Using the spin of an open shell in a 2-RDM bound: 5 electrons in 5 orbitals of the radical cation of ketene

C₂H₂O⁺, the radical cation of ketene (SMILES C=C=O, with its heavy atoms numbered from the left). It lies in the yz plane. Bond lengths in Å: C1–C2 1.34; C2–O 1.12. We keep 5 electrons in 5 localized ROHF/cc-pVDZ orbitals of the doublet, and freeze the other 16. Filled in the mean field: 1 = πx(C2–O), 2 = πy(C2–O). Half filled: 3 = px(C1). Empty: 4 = πy*(C2–O), 5 = πx*(C1–C2–O).

H = Σ h_pq E_pq + ½ Σ (pq|rs)(E_pq E_rs − δ_qr E_ps), where E_pq = a_p†a_q + b_p†b_q, and a and b annihilate up and down electrons. Our bounds are for this finite model, defined by these rounded integrals, with h_pq = h_qp, (pq|rs) = (qp|rs) = (rs|pq) and all others zero. All energies are in millihartree.
h11 = −2992, h22 = −2997, h33 = −1897, h44 = −2338, h55 = −2121, h13 = 188, h15 = −150, h24 = 231, h35 = 379
(11|11) = 629, (11|22) = 583, (11|33) = 313, (11|44) = 509, (11|55) = 490, (22|22) = 644, (22|33) = 297, (22|44) = 546, (22|55) = 458, (33|33) = 488, (33|44) = 353, (33|55) = 404, (44|44) = 578, (44|55) = 495, (55|55) = 514
(12|12) = 27, (13|13) = 50, (14|14) = 15, (15|15) = 117, (23|23) = 4, (24|24) = 150, (25|25) = 12, (34|34) = 5, (35|35) = 96, (45|45) = 20
(11|13) = −84, (11|15) = 68, (11|24) = −84, (11|35) = −118, (22|13) = −77, (22|15) = 64, (22|24) = −106, (22|35) = −107, (33|13) = 43, (33|15) = −23, (33|24) = 37, (33|35) = 71, (44|13) = −17, (44|15) = −20, (44|24) = 14, (44|35) = −83, (55|13) = 1, (55|15) = −36, (55|24) = 22, (55|35) = −53
(12|14) = −7, (12|23) = −6, (12|25) = 6, (12|34) = 8, (12|45) = −17, (13|15) = −65, (13|24) = 65, (13|35) = 34, (14|23) = 7, (14|25) = −13, (14|34) = 1, (14|45) = −4, (15|24) = −105, (15|35) = −7, (23|25) = −6, (23|45) = 1, (24|35) = 24, (25|45) = 4, (34|45) = −8

How cheaply can we narrow the window on the energy E of the lowest doublet, and how much comes from its spin alone? The variational 2-RDM (two-electron reduced density matrix) lower bound, or bootstrap, is a semidefinite program. Its unknowns are the one- and two-body moments (expectation values), and it minimizes ⟨H⟩ under conditions that the true state meets. The moments that it finds, the minimizer, need not be those of any state. They can be taken real, and averaged over spin rotations and the changes of orbitals' signs that leave H unchanged. For an open shell, averaging over rotations makes the program smaller but the bound weaker. We start with the sum rules ⟨N⟩ = 5, ⟨E_pq N⟩ = 5⟨E_pq⟩ and ⟨S²⟩ = ¾, and with ⟨O†O⟩ ≥ 0 for every O that removes two electrons (the P condition), adds two (Q) or moves one (G). Our plan from the start is to take the state with Sz = S in place of the average over rotations. In the first step we compare that with some cheap conditions, and then we set a target for the gap. At each later step we try further conditions, going on to larger ones, up to a limit, if none gains much. We shortlist them by their results, and from that list keep the cheapest that meets the target, or else the cheapest that gains at least half as much as the best.

For orbital 1, say, α1 = a1†a1, β1 = b1†b1, α1′ = 1 − α1, n1 = E11, m1 = 2 − n1, q1 = n1 − 1, S1 is its spin, and z1, s1 and d1 project on zero, single and double occupation. A configuration lists the number of electrons in each orbital. The upper bound comes from a trial state, here the lowest doublet eigenvector, at −9225.028. Its main configurations, with their weights rounded down, are 22100 94.3%, 11111 1.5%, 20120 1.2%, 02102 0.72%, 12101 0.61%, 11210 0.58%. Numbers are computed in floating point unless they are called proved. Proved bounds are rounded outwards. Unproved energies and gains can be off by 1 in their last digit, as we round them so that they add up. Working uses the printed numbers, an expectation value given without working uses the unrounded moments, and a 0 may be a small number rounded.

Step 1. P, Q and G give −9231.585, which leaves a gap of 6.557. We show a few of the moments, rounded, in units of 10⁻⁴. We mostly pick ones that differ a lot from the trial state's, or that a test below depends on.
moment | meaning | trial state | minimizer
d5 | πx*(C1–C2–O) doubly occupied | 79 | 184
m2n4 | holes in πy(C2–O) times electrons in πy*(C2–O) | 750 | 883
S2·S3 | spin correlation of πy(C2–O) and px(C1) | −2 | 116
S3·S4 | spin correlation of px(C1) and πy*(C2–O) | 2 | 50
S3·S5 | spin correlation of px(C1) and πx*(C1–C2–O) | −61 | −143
E51 | an electron from πx(C2–O) to πx*(C1–C2–O) | −194 | −137
E51² | a pair from πx(C2–O) to πx*(C1–C2–O) | −1677 | −2010
Against the trial state, the minimizer changes the terms of H that move no electrons by +12.13. Among the others, it saves most on moving an electron from πx(C2–O) to πx*(C1–C2–O) (−4.17), then a pair from πx(C2–O) to πx*(C1–C2–O) (−3.90), then a pair from πy(C2–O) to πy*(C2–O) (−2.87).

In this step we search separately for inequalities that involve the total spin, and reserve up to two numbered tests for them, even if other kinds of test promise more. To find the other numbered tests, we scan thousands of simple inequalities at the minimizer, and pick a few that it breaks, favouring short ones with a large estimated gain.

(1) Let T = S2 + S4, the spin of πy(C2–O) and πy*(C2–O), and R = S − T. They must couple to spin ½, so T·S = ½(S² + T² − R²) is 0 if T² = 0, and otherwise has these ranges: T² = ¾, −¼ to ¾; T² = 2, −½ to 1. So T² − T·S ≥ 0.
⟨T·R⟩ = ⟨S1·S2 + S2·S3 + S2·S5 + S1·S4 + S3·S4 + S4·S5⟩ = −65 + 116 + 49 + 51 + 50 + (−29) = 172
With T·S = T² + T·R, ⟨T² − T·S⟩ = ⟨−T·R⟩ = −172, which is impossible. The trial state gives 17.8.

(2) While πx*(C1–C2–O) holds one electron, the other orbitals have spin 0 or 1, to make ½ in all. Then S5·S = ½(S² + S5² − (S − S5)²) is ¾ or −¼. So S5·S ≥ −¼ s5.
⟨S5·S⟩ = ⟨¾ s5 + S1·S5 + S2·S5 + S3·S5 + S4·S5⟩ = ¾(115) + (−76) + 49 + (−143) + (−29) ≈ −113
⟨¼ s5 + S5·S⟩ = ¼(115) + (−113) ≈ −84, which is impossible. The trial state gives 93. Mixing in 84/177 ≈ 47% of the trial state would repair it, so alone it can close at most that much of the gap.

(3) An odd number of electrons in πy(C2–O), px(C1) and πy*(C2–O) leaves a net spin. With Y = m2 − q3 − n4 and T = S2 − S3 + S4, Y + 2Tz is odd, so its square is at least 1, and averaging over rotations gives 3Y² + 4T² ≥ 3.
⟨Y²⟩ = ⟨1 + m2 + n4 + 2 z2 − s3 + 2 d4 − 2 m2q3 − 2 m2n4 + 2 q3n4⟩ = 10000 + 561 + 565 + 2(160) − 9826 + 2(167) − 2(−12) − 2(883) + 2(−17) = 178
⟨T²⟩ = ⟨¾ s2 + ¾ s3 + ¾ s4 − 2 S2·S3 + 2 S2·S4 − 2 S3·S4⟩ = ¾(242) + ¾(9826) + ¾(231) − 2(116) + 2(−157) − 2(50) ≈ 7078
⟨3Y² + 4T² − 3⟩ = 3(178) + 4(7078) − 30000 = −1154, which is impossible. The trial state gives 115.

Erdahl's T1 condition is ⟨O†O + OO†⟩ ≥ 0 for any sum O of products of three annihilators. The three-body terms cancel. T2 is like T1, but for products of a creator followed by two annihilators. T2′ extends T2 by letting each of its two squares add its own single annihilators, on any of the same orbitals, to O. Braces limit O to some orbitals. Three sets in braces give the orbitals for each of O's three factors. Doublet or quartet limits O to that spin.
A condition's cost is its number of Lagrange multipliers: one for an equation or inequality, and r(r + 1)/2 for each spin block with r rows, which makes 1000 for P, Q and G. Its least eigenvalue is that of its matrix at the current minimizer, in the moments' units, with a row for each distinct product of operators. Its gain is the rise in the bound when we add it and solve again.
Instead of averaging over rotations, we can take the member |ψ⟩ of the multiplet with Sz = S. Its up and down moments are then separate unknowns, the sum rules say that N↑ − 3, N↓ − 2 and S₊ = Σ a_p†b_p annihilate it, and each block has one change in Sz instead of one spin.
To search for good orbitals for a type of condition, we estimate the gains of many choices, solve with up to three of the most promising, and list the best. Other candidates may just take the orbitals of a numbered test. In all we solve with 14 conditions, and list 10.
condition | cost | least eigenvalue | gain
(1) alone | 1 | – | 0.778
(2) alone | 1 | – | 0.153
(3) alone | 1 | – | 0.751
(2) for every choice of orbitals | 5 | – | 0.153
(1) for every choice of orbitals | 10 | – | 0.778
(3) for every choice of orbitals | 30 | – | 0.751
doublet T1 on {1,5}{3,5}{1,2,3,4} | 253 | −110 | 3.231
T2′ on {1,3,5} | 606 | −125 | 2.163
all of T1 | 875 | −126 | 4.447
P, Q and G for Sz = S | 2795 | – | 4.468
Taking Sz = S gains most in this table, but we put a low cap on the others' cost. As planned, we take Sz = S from now on, and the gap falls to 2.089. We set a target of 0.15.

Step 2.
moment | meaning | trial state | minimizer
m2n4 | holes in πy(C2–O) times electrons in πy*(C2–O) | 750 | 835
α1 − β1 | spin density of πx(C2–O) | 173 | 195
α3 − β3 | spin density of px(C1) | 9787 | 9752
S1·S2 | spin correlation of πx(C2–O) and πy(C2–O) | −43 | −61
E41E52 | electrons from πx(C2–O) to πy*(C2–O) and from πy(C2–O) to πx*(C1–C2–O) | −677 | −569

The negative eigenvalues of the whole T1 matrix, over spin orbitals, add up to −185 in those units, with most weight on products of the orbitals 125 (12%), 124 (10%), 145 (8%) and 245 (7%). Those of T2 add up to −942, led by 4†24 (4%), 5†15 (4%), 4†15 (4%) and 5†14 (3%).

(4) This tests the amplitude for moving two electrons from πx(C2–O) and πy*(C2–O) to πy(C2–O) and πx*(C1–C2–O) with the T2 operators u = b5†b2b4, v = a1†a2b2 and w = a2†a1b2, writing (u,v) for ⟨u†v + vu†⟩.
(u,u) = ⟨β2β4β5′ + β2′β4′β5⟩ = ⟨β4 − β2′β4 + β2′β5 − β4β5⟩ = 256 − 253 + 44 − 41 = 6
(v,v) = ⟨α1′α2β2 + α1α2′β2′⟩ = ⟨α1′ − α1′α2′ − α1′β2′ + α2′β2′⟩ = 197 − 29 − 61 + 149 = 256
(w,w) = ⟨α1α2′β2 + α1′α2β2′⟩ = ⟨α2′ − α1′α2′ + α1′β2′ − α2′β2′⟩ = 273 − 29 + 61 − 149 = 156
(u,v) = ⟨−a2†b5†b4a1⟩ = −48
(u,w) = ⟨−a1†b5†b4a2⟩ = −13
(v,w) = 0
For O = 11u + 2v + w, (O,O) = 121(6) + 4(256) + 156 + 44(−48) + 22(−13) + 4(0) = −492, which is impossible. The trial state gives 317. So alone it can close at most 492/809 ≈ 61% of the gap.

(5) X = α2′ + β2′ − β4 takes integer values, so X(X − 1) ≥ 0.
⟨½X(X − 1)⟩ = ⟨β4 + α2′β2′ − α2′β4 − β2′β4⟩ = 256 + 149 − 154 − 253 = −2, which is impossible. The trial state gives 3.4.

We can ask that a few orbitals have a positive reduced density matrix, with only the electron numbers and spins that the other orbitals can complete. Its higher moments are new unknowns, shared with any other condition on those orbitals. Spin-resolved P, Q and G count only the part of O|ψ⟩ whose spin equals its Sz = M ≥ 0. With O′ = [S₊, O] and O″ = [S₊, O′], its squared norm is ⟨O†O⟩ − ⟨O′†O′⟩/(2M + 2) + ⟨O″†O″⟩/(2(2M + 2)(2M + 3)). The quadrupole sum rules say that all two-body operators of spin 2 have zero expectation in a doublet.
We solve with 23 conditions, and list 12. From a long list like this one we also drop some at random, but never the best of all.
condition | cost | least eigenvalue | gain
(4) alone | 1 | – | 0.007
(4) with any coefficients | 6 | −3.8 | 0.007
(5) for every choice of orbitals | 20 | – | 0.005
density matrix of {2,4} | 26 | – | 0.006
quadrupole sum rules | 55 | – | 0.084
spin-resolved P | 380 | −8.2 | 0.013
spin-resolved Q | 380 | −4.2 | 0.037
T1 on {1,2,4,5} | 620 | −6.7 | 0.249
T1 on {1,2}{1,3}{1,4,5} | 706 | −8.4 | 0.300
spin-resolved G | 1600 | −14 | 0.280
T2′ on {1,4,5}†{1,2}{1,2,4} | 1812 | −6.5 | 0.135
T1 on {1,4,5}{2,4,5}{1,3,4,5} | 1832 | −13 | 0.569
We keep T1 on {1,2}{1,3}{1,4,5}, and the gap falls to 1.789.

Step 3.
moment | meaning | trial state | minimizer
m2 | holes in πy(C2–O) | 491 | 539
n4 | electrons in πy*(C2–O) | 492 | 540
α1 − β1 | spin density of πx(C2–O) | 173 | 186
α3 − β3 | spin density of px(C1) | 9787 | 9763
E42² | a pair from πy(C2–O) to πy*(C2–O) | −2165 | −2321

The negative eigenvalues of T1 add up to −110, led by 125 (13%), 145 (11%), 245 (9%) and 124 (7%). Those of T2 add up to −570, led by 4†24 (5%), 4†15 (4%), 5†15 (4%) and 2†24 (3%).

We solve with 26 conditions, and list 12.
condition | cost | least eigenvalue | gain
quadrupole sum rules | 55 | – | 0.030
spin-resolved P | 380 | −3.9 | 0.011
spin-resolved Q | 380 | −3.4 | 0.017
T2 on {1,2,4} | 1422 | −2.0 | 0.012
spin-resolved G | 1600 | −8.0 | 0.116
T1 on {2,4}{1,2,3,5}{1,3,4,5} | 1812 | −9.2 | 0.318
T1 on {1,4,5}{2,4,5}{1,3,4,5} | 1832 | −9.1 | 0.269
T2′ on {1,2,4} | 1896 | −2.1 | 0.024
all of T1 | 2660 | −9.2 | 0.335
T2 on {1,2,3,4,5}†{2,4}{2,3,4,5} | 7960 | −9.9 | 0.237
T2 on {1,2,4,5} | 8432 | −5.0 | 0.159
T2 on {1,2,3,4,5}†{1,2,4}{1,2,3,4,5} | 24720 | −19 | 1.340
We keep T2 on {1,2,3,4,5}†{1,2,4}{1,2,3,4,5}, and the gap falls to 0.449.

We stop here, as the conditions have grown too costly.

The bound falls short of the target. All three spin-resolved conditions and the quadrupole sum rules, in place of our additions, would leave 1.682. Leaving out each addition in turn would lose 0.000 and 1.340. For comparison, P, Q and G for Sz = S would leave 1.454 with all of T1 at a cost of 2660, or 0.143 with all of T2′ at a cost of 36960.

For the conditions that we kept, the Lagrange multipliers write H as a constant plus terms with nonnegative expectation values (a sum-of-squares certificate, too long to print). Rounding them and the trial state, checking in exact arithmetic and rounding the result outwards proves −9225.478 ≤ E ≤ −9225.028.
Evaluating the certificate in the trial state shows where the remaining gap is, rounded so as to add up: 0.010 in P, 0.003 in Q, 0.281 in G and 0.155 in T2 on {1,2,3,4,5}†{1,2,4}{1,2,3,4,5}. The other condition has under 0.001.